Bottom of the lowest band, from local energies, in a hexagonal lattice with plane group p3

A particle in the infinite continuum has H = −∇² + V, where

V = −0.1 C₁ + 0.2 C₂ + 0.1 C₃
C₁ = sin x − sin y − sin(x − y)
C₂ = sin(2x − y) − sin(x − 2y) − sin(x + y)
C₃ = cos 2x + cos 2y + cos(2x − 2y)

The coordinates are the phases bᵢ·r of the cell's reciprocal basis, so ∇² = ∂x² + ∂x∂y + ∂y², with energies in units of ħ²b₁²/2m. Reciprocal vectors G = (h, j) have integer entries, and |G|² = h² + hj + j². Bound the least energy E₀, which is measured from V's mean.

Bounds and percentage ranges are rounded outwards (lower limits down, upper ones up). Percentages come from the printed numbers.

Term by term V ≥ −(0.1×3 + 0.2×3 + 0.1×3) = −1.2, and subdividing the cell proves V ≥ v = −0.574. To improve on E₀ ≥ −0.574, write H = (∇ + ∇S)†·(∇ + ∇S) + ε, with S real and periodic. Here ε = V + ∇²S − |∇S|² is the local energy of exp(−S). The first term is nonnegative and annihilates exp(−S), so min ε ≤ E₀ ≤ max ε (Barta).

Build S from C₁, C₂ and C₃. Each symmetrized wave C below has −∇²C = tC, so its coefficient in ∇Cᵢ·∇Cⱼ is that in CᵢCⱼ times (tᵢ + tⱼ − t)/2.

wave | t | size at most
C₁ | 1 | 3
C₂ | 3 | 3
C₃ | 4 | 3
C₄ = cos x + cos y + cos(x − y) | 1 | 3
C₅ = cos(2x − y) + cos(x − 2y) + cos(x + y) | 3 | 3
C₆ = cos(3x − y) + cos(2x − 3y) + cos(x + 2y) | 7 | 3
C₇ = sin(3x − y) − sin(2x − 3y) − sin(x + 2y) | 7 | 3
C₈ = cos(3x − 2y) + cos(2x + y) + cos(x − 3y) | 7 | 3
C₉ = sin(3x − 2y) − sin(2x + y) − sin(x − 3y) | 7 | 3
C₁₀ = cos 3x + cos 3y + cos(3x − 3y) | 9 | 3
C₁₁ = sin 3x − sin 3y − sin(3x − 3y) | 9 | 3
C₁₂ = cos(4x − 2y) + cos(2x − 4y) + cos(2x + 2y) | 12 | 3
C₁₃ = sin(4x − y) − sin(3x − 4y) − sin(x + 3y) | 13 | 3
C₁₄ = sin(4x − 3y) − sin(3x + y) − sin(x − 4y) | 13 | 3
C₁₅ = cos 4x + cos 4y + cos(4x − 4y) | 16 | 3

C₁² = 3/2 − C₄ + C₅ − (1/2) C₃, so |∇C₁|² = 3/2 − (1/2) C₄ − (1/2) C₅ + (1/2) C₃
C₁C₂ = −(1/2) C₆ + (1/2) C₈, so ∇C₁·∇C₂ = (3/4) C₆ − (3/4) C₈
C₁C₃ = −(1/2) C₁ − (1/2) C₇ + (1/2) C₉ + (1/2) C₁₁, so ∇C₁·∇C₃ = −C₁ + (1/2) C₇ − (1/2) C₉ − C₁₁
C₂² = 3/2 − C₅ + C₁₀ − (1/2) C₁₂, so |∇C₂|² = 9/2 − (3/2) C₅ − (3/2) C₁₀ + (3/2) C₁₂
C₂C₃ = −(1/2) C₇ − (1/2) C₉ + (1/2) C₁₃ + (1/2) C₁₄, so ∇C₂·∇C₃ = −(3/2) C₁₃ − (3/2) C₁₄
C₃² = 3/2 + C₃ + C₁₂ + (1/2) C₁₅, so |∇C₃|² = 6 + 2 C₃ − 2 C₁₂ − 2 C₁₅

For S = s₁C₁ + s₂C₂ + s₃C₃, ε has mean −1.5 s₁² − 4.5 s₂² − 6 s₃², and its terms include C₁ times −0.1 − s₁ + 2 s₁s₃, C₂ times 0.2 − 3 s₂ and C₃ times 0.1 − 4 s₃ − 0.5 s₁² − 2 s₃².

The coefficients −0.1, 1/15 and 0.025 would make ∇²S cancel V. Tuned for a term-by-term estimate, S = −0.1 C₁ + 0.066 C₂ + 0.023 C₃ gives
ε = −0.037776 − 0.0046 C₁ + 0.002 C₂ + 0.001942 C₃ + 0.005 C₄ + 0.011534 C₅ + 0.0099 C₆ + 0.0023 C₇ − 0.0099 C₈ − 0.0023 C₉ + 0.006534 C₁₀ − 0.0046 C₁₁ − 0.005476 C₁₂ + 0.004554 C₁₃ + 0.004554 C₁₄ + 0.001058 C₁₅.
The waves add up to at most 0.22876 in size, so E₀ ≥ −0.2666.

Tuned for the true minimum, S = −0.091 C₁ + 0.061 C₂ + 0.022 C₃ gives
ε = −0.03207 − 0.013004 C₁ + 0.017 C₂ + 0.0068915 C₃ + 0.0041405 C₄ + 0.009722 C₅ + 0.0083265 C₆ + 0.002002 C₇ − 0.0083265 C₈ − 0.002002 C₉ + 0.0055815 C₁₀ − 0.004004 C₁₁ − 0.0046135 C₁₂ + 0.004026 C₁₃ + 0.004026 C₁₄ + 0.000968 C₁₅.
Subdivision proves −0.0830 ≤ ε ≤ 0.051 everywhere.

Since min ε is concave in S, it can be maximized numerically, and then proved by subdivision. The listed waves join S in order of their terms' sizes in the last ε above. The shortfall is measured from the upper end of −0.03921 ≤ E₀ ≤ −0.03920, which Ritz's method and a Schur complement give in 445 fully symmetric functions (the ground state is positive, so it has that symmetry).

waves in S | rounded coefficients of C₁, C₂, C₃ | E₀ ≥ | relative shortfall | time
C₁, C₂ and C₃ | −0.092, 0.061, 0.022 | −0.0817 | 108% | 34 ms
+ C₅, C₆ | −0.093, 0.062, 0.023 | −0.0685 | 75% | 34 ms
+ C₈, C₁₀, C₁₂ | −0.10, 0.065, 0.022 | −0.0557 | 42% | 41 ms
+ C₄, C₇, C₉, C₁₁, C₁₃, C₁₄, C₁₅ | −0.10, 0.066, 0.023 | −0.0431 | 9.9% | 0.1 s
+ 15 more from the previous row's ε | −0.10, 0.066, 0.023 | −0.0419 | 6.9% | 0.3 s

The dual of the first row minimizes the energy over densities subject only to the uncertainty relation ⟨−∇²⟩ ≥ (1/4) ⟨C₁⟩²/⟨3/2 − (1/2) C₄ − (1/2) C₅ + (1/2) C₃⟩ and those for other mixtures of C₁, C₂ and C₃. These means are uncertified:

mean of | relaxed density | ground state
C₁ | 0.49 | 0.31
C₂ | −0.43 | −0.19
C₃ | −0.15 | −0.08
−∇² | 0.069 | 0.039

Second-order perturbation theory gives −0.1²×(3/2)/1 − 0.2²×(3/2)/3 − 0.1²×(3/2)/4 ≈ −0.03875, which is provably too high, by 1.1% to 1.2% of |E₀|.